The transverse-field Ising model on an 11-site fragment of the face-centred cubic lattice, at Γ = 1

With Pauli matrices on 11 sites, H = C − Γ Σ Xᵢ and C = Σ J ZᵢZⱼ over 16 bonds:
J = 2 on 3–5, 4–6, 5–7
J = 1 on 1–4, 1–6, 2–4, 2–6, 2–7, 3–7, 4–8, 5–9, 6–10, 7–11, 8–10, 9–11
J = −1 on 2–5
Bound the lowest energy E₀.

Bounds are rounded outwards (lower ones down, upper ones up), and the values g(b) are rounded down before they are summed. Errors come from the printed bounds.

C is least, −13, in 8 configurations, such as {3,6,7,8,9} down, which frustrates 1–4, 2–4, 3–7. So −13 − 11×1 = −24 ≤ E₀ ≤ −13. Give each site half of its bonds' energy, of size at most ½Σ|J|. Xᵢ anticommutes with that, so E₀ ≥ −5×√(1² + 1²) − √(1² + 1.5²) − √(1² + 2²) − 3×√(1² + 2.5²) − √(1² + 3²) ≥ −22.350. That ignores frustration. Sharing out only 0.5C, and bounding the rest by C's minimum, E₀ ≥ −0.5×13 − 5×√(1² + 0.5²) − √(1² + 0.75²) − √(1² + 1²) − 3×√(1² + 1.25²) − √(1² + 1.5²) ≥ −21.360.

No off-diagonal element is positive, so E₀ ≥ min Hψ/ψ over configurations, for any ψ > 0 (Barta). Take ψ = r^(C/2) with r = 0.717. If flipping site i raises C by 2bᵢ, then Hψ/ψ = Σ g(bᵢ) with g(b) = −b/2 − 0.717ᵇ, which is at least −3.136 at b = 6, −2.69 at 5, −2.265 at 4, −1.869 at 3, −1.515 at 2, −1.217 at 1, −1 at 0, −0.895 at −1, −0.946 at −2, −1.213 at −3, −1.784 at −4, −2.778 at −5, −4.361 at −6. The worst configuration at each value of C:
C | configurations | down spins of the worst | Hψ/ψ
−13 | 8 | {3,6,7,8,9} | g(6) + g(5) + g(3) + 5g(2) + 2g(1) + g(0) ≥ −18.704
−11 | 14 | {3,4,6,7,8,9} | g(6) + g(4) + g(3) + 4g(2) + 2g(1) + g(0) + g(−1) ≥ −17.659
−9 | 62 | {3,4,7,9} | g(6) + g(5) + g(3) + 3g(2) + g(1) + 2g(0) + g(−1) + g(−2) ≥ −17.298
−7 | 142 | {1,3,4,6,7,8,9} | g(6) + g(4) + g(3) + 3g(2) + g(1) + g(0) + g(−1) + g(−2) + g(−3) ≥ −17.086
−5 | 194 | {1,4,6,7,8,9} | g(5) + g(4) + 4g(2) + g(0) + 2g(−1) + g(−2) + g(−3) ≥ −15.964
−3 | 364 | {3,7,8,9} | g(6) + g(3) + 3g(2) + g(1) + 2g(0) + g(−2) + g(−3) + g(−5) ≥ −17.704
−1 | 300 | {3,5…9} | g(5) + 3g(2) + g(1) + 3g(0) + g(−1) + g(−3) + g(−6) ≥ −17.921
1 | 240 | {3,7,9} | g(6) + g(3) + 2g(2) + g(1) + g(0) + 3g(−2) + 2g(−5) ≥ −18.646
3 | 332 | {1,2,6,8} | g(5) + 2g(2) + g(1) + 2g(0) + 2g(−2) + 2g(−3) + g(−6) ≥ −17.616
5 | 134 | {1,2,3,4,6…10} | g(4) + 2g(2) + 2g(1) + 3g(−2) + g(−4) + 2g(−5) ≥ −17.907
7 | 118 | {1,2,4,6…10} | g(3) + 2g(2) + g(0) + g(−1) + 3g(−2) + g(−4) + 2g(−5) ≥ −16.972
9 | 94 | {3,5,7,8,9} | 2g(2) + 2g(0) + g(−1) + 2g(−2) + 2g(−3) + g(−5) + g(−6) ≥ −17.382
11 | 10 | {1,2,4,6,7,8,10} | g(3) + g(0) + g(−1) + 5g(−2) + g(−4) + 2g(−5) ≥ −15.834
13 | 32 | {3,5,7,9} | g(2) + g(0) + g(−1) + 4g(−2) + g(−3) + 2g(−5) + g(−6) ≥ −18.324
17 | 4 | {1,2,4,6,8,10} | 6g(−2) + 2g(−3) + 2g(−5) + g(−6) ≥ −18.019
So Barta's bound is E₀ ≥ −18.704.

The eigenvector certifies −16.61300 ≤ E₀ ≤ −16.61299. It has mean X ≈ 0.58, and weight ≈ 0.43 on the 8 minima of C. Optimized Barta and Rayleigh bounds, with sizes counted after symmetry, and errors from that upper end relative to the 3.61299 that it gains below −13:
  log ψ ∝ C (1 parameter): −18.691 (58%) and −16.276 (9.3%)
  a weight per bond (13 parameters, 0.1 s): −17.573 (27%) and −16.451 (4.5%)
  + ZᵢZⱼ at distance 2 (26 parameters, 0.2 s): −16.860 (6.8%) and −16.582 (0.86%)
  + all ZᵢZⱼ (39 parameters, 0.2 s): −16.850 (6.6%) and −16.584 (0.80%)
  + any function of each bᵢ (50 parameters, 0.6 s): −16.721 (3.0%) and −16.6031 (0.27%)
Minimizing ⟨H⟩ subject only to ⟨O†O⟩ ≥ 0 needs no enumeration. It gives −17.219 (17%; 126 moments) with O spanned by 1 and single Paulis, −17.148 (15%; 279 moments) with bond ZZ too and −16.626 (0.36%; 1656 moments, 2 s) with all bond strings.

The two simple lower bounds at other fields, each retuned, with wC shared out among the sites and the rest bounded by C's minimum:
Γ | w | anticommutation ≥ | r | Barta ≥ | E₀ ≤
0.25 | 0.15 | −15.11 | 0.543 | −13.95 | −13.40
3 | 1 | −38.73 | 0.862 | −36.92 | −34.93
10 | 1 | −111.93 | 0.9525 | −111.37 | −110.60